Bound states of a waveguide junction with three leads

↑ · A · · · ·
B C D E F · ↑
· · G H I J K
L M N O · · ↓
P · Q · · · ·

The lettered columns are 2, 2, 3, 3, 3, 2 and 3 wide, and the rows, from the top, 2, 3, 2, 2 and 2 high. Each arrow continues its row or column to infinity. With hard walls, bound the eigenvalues λₙ of −∇² below the continuum.

Bounds are rounded outwards (lower ones down, upper ones up). Gaps and binding energies come from the printed numbers.

The leads are 2 and 3 wide, so the continuum's edge is π²/9 = 1.096623. Cutting off the leads and separating these pieces, with Neumann conditions on all sides that aren't entirely wall, can only lower any level that lies below the edge:

piece | size | hard on | levels/π²
ADGNQ | 3×11 | bottom, top | 0 + (1/11)² = 1/121; 0 + (2/11)² = 4/121; 0 + (3/11)² = 9/121; too high: (1/3)² + (1/11)² = 130/1089
B | 2×3 | left, bottom | (1/4)² + (1/6)² = 13/144; too high: (1/4)² + (1/2)² = 5/16
C | 2×3 | bottom, top | too high: 0 + (1/3)² = 1/9
EHO | 3×7 | bottom, top | 0 + (1/7)² = 1/49; 0 + (2/7)² = 4/49; too high: (1/3)² + (1/7)² = 58/441
FI | 3×5 | bottom, top | 0 + (1/5)² = 1/25; too high: (1/3)² + (1/5)² = 34/225
J, M | 2×2 | bottom, top | too high: 0 + (1/2)² = 1/4
K | 3×2 | right | (1/6)² + 0 = 1/36; too high: (1/2)² + 0 = 1/4
LP | 2×4 | left, bottom, top | too high: (1/4)² + (1/4)² = 1/8

With eight values below 1/9, at most eight levels lie there. Hard walls around DEFGHI (9×5, with 106/2025 and 181/2025) prove at least two.

Cut each lead off. A hard wall at the cut raises the levels. A Robin wall with the coefficient κ = √(t − ε), where t is that lead's threshold, can only lower any level that lies below the energy ε. With ε at the edge, finite elements (Lehmann–Goerisch from below, Ritz from above) bracket the count:

lead kept, in widths | Robin levels ≥ | hard levels ≤ | count | time
0 | 0.3492, 0.7032, 0.8129, 0.8149, 1.148 | 0.3494, 0.7036, 0.8140, 1.153 | 3 to 4 | 0.5 s
1/2 | 0.3492, 0.7033, 0.8131, 0.9839, 1.148 | 0.3493, 0.7035, 0.8133, 1.150 | 3 to 4 | 0.6 s
3/2 | 0.3492, 0.7033, 0.8131, 1.029, 1.148 | 0.3493, 0.7034, 0.8133, 1.069, 1.150 | 4 | 0.7 s

Putting ε at each level gives the lower bounds below, and trial tails that decay at the rate κ give the upper ones. Binding is the edge minus the upper bound.

n | widest lead's κ | lower | upper | binding/edge | gap/binding
1 | 0.8644 | 0.349276 | 0.349279 | 68.1% | 0.00040%
2 | 0.627 | 0.703365 | 0.703382 | 35.9% | 0.0043%
3 | 0.5323 | 0.813165 | 0.813183 | 25.8% | 0.0064%
4 | 0.2307 | 1.04332 | 1.04338 | 4.86% | 0.11%

So exactly four levels lie below the edge. The maps give the trial probabilities in percent (uncertified), with the sign of ψ, or ± where both signs matter.

n = 1, with under 1% in the leads:
 ·  · <1  ·  ·  ·  ·
<1  1 17 23  4  ·  ·
 ·  · 16 25  3 <1 <1
<1 <1  6  5  ·  ·  ·
<1  · <1  ·  ·  ·  ·

n = 2, with under 1% in the leads:
  ·   ·  −1   ·   ·   ·   ·
 <1  −2 −14 +17 +25   ·   ·
  ·   · −11  ±8 +13  <1  <1
 <1  <1  −7  ±1   ·   ·   ·
 <1   ·  −1   ·   ·   ·   ·

n = 3, with under 1% in the leads:
  ·   ·  +4   ·   ·   ·   ·
 +1  +5 +36  +6  <1   ·   ·
  ·   ·  −7  −8  <1  <1  <1
 <1  <1 −21  −9   ·   ·   ·
 <1   ·  −3   ·   ·   ·   ·

n = 4, with 62% in the leads:
  ·   ·  <1   ·   ·   ·   ·
 <1  <1  <1  <1  <1   ·   ·
  ·   ·  <1  <1  <1  +2 +36
 <1  <1  <1  <1   ·   ·   ·
 <1   ·  <1   ·   ·   ·   ·